Lowest energy at 6 flux quanta per cell in an oblique lattice with plane group p2

A spinless charge in the infinite plane has H = (−i∇ − A)² + V, with

V = 0.2 C₁ − 0.05 C₂
C₁ = cos x
C₂ = cos(x − y)

The coordinates are the phases bᵢ·r of the cell's reciprocal basis, so ∇² = ∂x² + 0.5∂x∂y + 2∂y², with energies in units of ħ²b₁²/2m. Reciprocal vectors G = (h, j) have integer entries, and |G|² = h² + 0.5hj + 2j². Lengths are in units of 1/b₁. The field B = curl A is uniform, and B times the cell's area is 2π × 6. Bound the bottom E₀ of the spectrum.

Bounds are rounded outwards (lower ones down, upper ones up) unless marked ≈, and the factors exp(−X/2) and √(1 − exp(−X)) below are rounded up. Percentages come from the printed numbers.

The cell's area is 4π²/√1.9375, so B ≈ 1.3292058, and without V the Landau levels are (2n + 1)B. Term by term, V ≥ v = −(0.2×1 + 0.05×1) = −0.25. Hence E₀ ≥ B + v ≥ 1.079. By the diamagnetic inequality, E₀ is also at least its value with no field, which plane waves put above −0.021. To mix the two, let K = (−i∇ − A)² ≥ B and write H = 0.9K + (0.1K + V). The bracket is at least the bottom of −0.1∇² + V, which plane waves put above −0.113. So E₀ ≥ 0.9B − 0.113 ≥ 1.083, better than either.

Let P project on the lowest Landau level. It turns a wave exp(iG·r) into exp(−X/2) times a unitary, with X = |G|²/2B. These are the waves of V and V²:

wave | G² | sum of coefficients' sizes ≤ | X | exp(−X/2) ≤
C₁ | 1 | 1 | 0.376 | 0.829
C₂ | 2.5 | 1 | 0.9404 | 0.625
C₃ = cos y | 2 | 1 | 0.752 | 0.687
C₄ = cos 2x | 4 | 1 | 1.505 | 0.472
C₅ = cos(2x − y) | 5 | 1 | 1.88 | 0.391
C₆ = cos(2x − 2y) | 10 | 1 | 3.76 | 0.153

So ‖PVP‖ ≤ 0.2×0.829 + 0.05×0.625 = 0.19705. Each wave leaks out of the level with amplitude √(1 − exp(−X)), so the squared coupling to higher levels is at most (0.2×0.56 + 0.05×0.781)² ≤ 0.0229. It's also at most ‖PV²P‖, and
V² = 0.02125 − 0.01 C₃ + 0.02 C₄ − 0.01 C₅ + 0.00125 C₆
makes that at most 0.02125 + 0.01×0.687 + 0.02×0.472 + 0.01×0.391 + 0.00125×0.153 ≤ 0.0417. The two blocks of H are at least B − 0.19705 ≥ 1.1321 and 3B + v ≥ 3.7376. The 2×2 matrix with that diagonal and squared coupling 0.0229 gives E₀ ≥ 1.123, the best so far. From above, the level's Gaussian state damps each wave by exp(−X). Centred at (1, 1)π, where C₁ ≈ −1.00 and C₂ ≈ 1.00, it gives E₀ ≤ 1.173.

The unitaries for (1, 0) and (0, 1) commute up to exp(±2πi × 1/6), so they reduce to 6×6 clock and shift matrices, times phases exp(iθ₁) and exp(iθ₂). Now let P keep N levels. At each θ, Ritz's method gives an upper bound. Any E < (2N + 1)B + v is a lower one if no eigenvalue falls below it on subtracting [PV²P − (PVP)²]/[(2N + 1)B + v − E] (Schur). The best state's energy is stationary in θ, so a grid of half-spacing δ misses it by at most ½Σ|V(G)|(|h| + |j|)²δ² ≈ 0.200δ², an allowance that the lower bounds include.

N | (2N + 1)B + v | E₀ ≥ | E₀ ≤ | width/(B − E₀) | allowance for θ | time
1 | 3.74 | 1.1564 | 1.1580 | 0.93% | 1.9×10⁻⁵ | 0.1 s
2 | 6.40 | 1.15690 | 1.15730 | 0.23% | 1.9×10⁻⁵ | 0.1 s
4 | 11.71 | 1.156921 | 1.156945 | 0.014% | 1.9×10⁻⁵ | 0.2 s

So 1.156921 ≤ E₀ ≤ 1.156945, and the lattice lowers the energy by between 0.172260 and 0.172285. The lowest level's upper bound alone finds 99% of the proved 0.172260. At other fields:

flux quanta | B | E₀ | B − E₀
0 | 0 | [−0.021, −0.020] | [0.020, 0.021]
3 | 0.6646 | [0.523, 0.524] | [0.140, 0.142]
6 | 1.3292058 | [1.156921, 1.156945] | [0.172260, 0.172285]
12 | 2.6584 | [2.456, 2.457] | [0.201, 0.203]